Casimir inequalities for the spin-3/2 Heisenberg comb

Each cell n ∈ ℤ has spins aₙ and bₙ of length 3/2 (ħ = 1), and

H = Σₙ [4 aₙ·aₙ₊₁ + 3 aₙ·bₙ].

Bound the ground-state energy per cell, e, in exact rationals by adding angular momenta.

Bounds and percentage ranges are rounded outwards (lower ends down, upper ends up), but a fraction's decimal after ≈ is rounded to the nearest. The gap and percentages come from the printed bounds.

Averaged over n, let x = ⟨aₙ·aₙ₊₁⟩ and y = ⟨aₙ·bₙ⟩, so that e = 4x + 3y. A block here is two groups of spins, with one coupling inside each and one between them. The pairs in a group of total length A add up to [A(A + 1) − Σs(s + 1)]/2, and groups of lengths A ≥ B have a scalar product in [−B(A + 1), AB]. A block's lowest level is a linear inequality on the means, and a linear program combines these.

Single bonds give x ≥ −15/4 and y ≥ −15/4, so e ≥ −15 − 45/4 = −105/4 = −26.25.

Blocks of three spins:
- a₂·(a₁ + a₃) ≥ −3/2×(3 + 1), so x ≥ −3 (the last optimum had −15/4).
- a₁·(b₁ + a₂) ≥ −3/2×(3 + 1), so x + y ≥ −6 (was −15/2).
Then e = x + 3(x + y) ≥ −3 − 18 = −21. An optimal point is x = −3, y = −3.

Blocks of four spins:
- a₂·(a₁ + b₂ + a₃) ≥ −3/2×(9/2 + 1), so 2x + y ≥ −33/4 (was −9).
Then e = 2(x + y) + (2x + y) ≥ −12 − 33/4 = −81/4 = −20.25. An optimal point is x = −9/4, y = −15/4. Such blocks of five or six gain nothing in x and y alone.

All two-group blocks of up to six among seven consecutive spins (ordered a₁, b₁, a₂, …), with 10 unknowns, stay at −81/4.

From above, take products of blocks in which two groups at full length are coupled to their least total spin. The projection theorem gives the moments, and a bond between blocks has their product. Periods of 1, 2, 3 and 4 cells were searched.
- Single spins, repeated every two cells: point a₁, b₂ up and b₁, a₂ down. Then x = −9/4 and y = −9/4, so e ≤ −63/4 = −15.75.
- Pairs: nothing lower was found.
- Up to five spins, repeated every four cells: couple a₂ + b₃ + a₄ (spin 9/2) with a₃ to total spin 3, pointing down, so that, for example, ⟨a₂·a₃⟩ = −11/4, ⟨aᶻ₂⟩ = −11/8 and ⟨aᶻ₃⟩ = 9/8; point a₁, b₂, b₄ up and b₁ down. Then x = (−2×33/16 − 2×11/4)/4 = −77/32 and y = (−9/4 − 2×33/16 − 11/4)/4 = −73/32, so e ≤ −527/32 ≈ −16.4688.

Numerically, locally translation-invariant density matrices on 6 spins certify e ≥ −19.061 (1 s for the best cluster tried), and a matrix-product state of bond dimension 32 certifies e ≤ −18.600 (1 s). The gap between the rational bounds −81/4 and −527/32 is 3.78, about 20% of |e| ≈ 18.600. By the numerical bounds, the rational lower bound's own error is 31 to 44% of that gap.

The matrix-product state has x = −2.496 and y = −2.872 (uncertified). Its excess over −81/4, which includes its own error, is the sum of each inequality's slack times its multiplier:

inequality | slack | multiplier | product
x + y ≥ −6 | 0.632 | 2 | 1.264
2x + y ≥ −33/4 | 0.386 | 1 | 0.386

These products, from the rounded means, add up to 1.650.

With coupling J on the y bonds, e = 4x + Jy. The inequalities above give:

J | optimal x, y | e ≥
0 to 2 | −3, −9/4 | −12 − (9/4)J
2 to 16 | −9/4, −15/4 | −9 − (15/4)J